Three lower bounds compared for a linear rotor in an axial field

(a) A linear rotor has H = L² + V with V = cos θ, in units of its rotational constant. E₀ is its lowest energy with L_z = 2. Bound E₀ by a solvable potential, by a factorization and by Temple's inequality.
(b) As in (a), with V = 2 cos θ.

Bounds are rounded outwards (lower ones down, upper ones up), and energy variances are rounded up. Gaps, percentages and ratios of misses come from the rounded numbers as printed.

(a) Writing ψ = f(θ) sin²θ e^(2iϕ) turns H into −∇² + V on f, where ∇²f = f″ + 5f′ cot θ, with weight sin⁵θ, and V gains the constant 6. With c = cos θ ∈ [−1, 1] and the constant 6 included, V = c + 6.

Without V, level n is n(n + 5). Since
  V − 5 = c + 1 ≥ 0
min–max gives E₀ ≥ 5.

For real W(θ), integrating ‖f′ + Wf‖² by parts gives H = A†A + U, with A = d/dθ + W and U = V + div W − W², where div W = W′ + 5W cot θ. As A†A ≥ 0, E₀ ≥ inf U, and a number lies under U if the difference can be written with no negative term. With W = (bc + a) sin θ, U = b²c⁴ + 2abc³ + (a² − b² + 7b)c² + (−2ab + 6a + 1)c − a² − b + 6, and inf U is largest near a = −0.166 and b = −0.00381. For W = (−c/300 − 1/6) sin θ,
  div W = −7c²/300 − c + 1/300 and W² = −c⁴/90000 − c³/900 − 833c²/30000 + c/900 + 1/36
  U = c⁴/90000 + c³/900 + 133c²/30000 − c/900 + 2689/450
  U − 239/40 = (1/1800)(c − 1)² + c²(c + 1)(c/90000 + 11/10000) + c²/360 ≥ 0
so E₀ ≥ 239/40 = 5.975.

Let E₁ be the next level in this sector. Without V, level n is n(n + 5). Since
  V − 5 = c + 1 ≥ 0
min–max gives E₁ ≥ 6 + 5 = 11. If E₁ ≥ ρ, then (H − E₀)(H − ρ) ≥ 0, so a state of mean energy η < ρ and variance σ² gives Temple's bounds η − σ²/(ρ − η) ≤ E₀ ≤ η.

For f = 1 − c/6, (H − 6)f = −c²/6. Averaging over the normalized measure, ⟨cⁿ⁺²⟩/⟨cⁿ⟩ = (n + 1)/(n + 7) and odd moments vanish, so ⟨c²⟩ = 1/7 and ⟨c⁴⟩ = 1/21. Then
  ‖f‖² = ⟨c²/36 − c/3 + 1⟩ = 1/252 + 1 = 253/252
  (f, (H − 6)f) = ⟨c³/36 − c²/6⟩ = −1/42
  ‖(H − 6)f‖² = ⟨c⁴/36⟩ = 1/756
so η = 6 + (−1/42)/(253/252) = 1512/253 and σ² = (1/756)/(253/252) − (6/253)² < 0.000756. Thus E₀ ≥ 1512/253 − 0.000756/(11 − 1512/253) > 5.976134.

So 5.976134 ≤ E₀ ≤ 5.976285, a gap of 0.0022% of the height above the bottom of the well (6.98). Numerically (uncertified) E₀ ≈ 5.9762308. On the same scale the lower bounds 5.000000, 5.975000 and 5.976134 miss it by 14%, 0.018% and 0.0014%, and the upper by 0.00078%. Here Temple's inequality comes 0.0012308/0.0000968 ≈ 13 times closer than the factorization.

(b) With c = cos θ ∈ [−1, 1] and the constant 6 included, V = 2c + 6.

Without V, level n is n(n + 5). Since
  V − 4 = 2c + 2 = 2(c + 1) ≥ 0
min–max gives E₀ ≥ 4.

With W = a sin θ, U = a²c² + (6a + 2)c + 6 − a², and inf U is largest near a = −0.329. For W = −(1/3) sin θ,
  div W = −2c and W² = 1/9 − c²/9
  U = c²/9 + 53/9
  U − 53/9 = c²/9 ≥ 0
so E₀ ≥ 53/9 > 5.88888.

Without V, level n is n(n + 5). Since
  V − 4 = 2c + 2 = 2(c + 1) ≥ 0
min–max gives E₁ ≥ 6 + 4 = 10.

For f = 1 − c/3, (H − 6)f = −2c²/3. Averaging over the normalized measure, ⟨cⁿ⁺²⟩/⟨cⁿ⟩ = (n + 1)/(n + 7) and odd moments vanish, so ⟨c²⟩ = 1/7 and ⟨c⁴⟩ = 1/21. Then
  ‖f‖² = ⟨c²/9 − 2c/3 + 1⟩ = 1/63 + 1 = 64/63
  (f, (H − 6)f) = ⟨2c³/9 − 2c²/3⟩ = −2/21
  ‖(H − 6)f‖² = ⟨4c⁴/9⟩ = 4/189
so η = 6 + (−2/21)/(64/63) = 189/32 and σ² = (4/189)/(64/63) − (3/32)² = 37/3072. Thus E₀ ≥ 189/32 − (37/3072)/(10 − 189/32) = 2320/393 > 5.90330.

So 5.90330 ≤ E₀ ≤ 5.90625, a gap of 0.037% of the height above the bottom of the well (7.91). Numerically (uncertified) E₀ ≈ 5.905399. On the same scale the lower bounds 4.00000, 5.88888 and 5.90330 miss it by 24%, 0.21% and 0.027%, and the upper by 0.011%. Here Temple's inequality comes 0.016519/0.002099 ≈ 7.9 times closer than the factorization.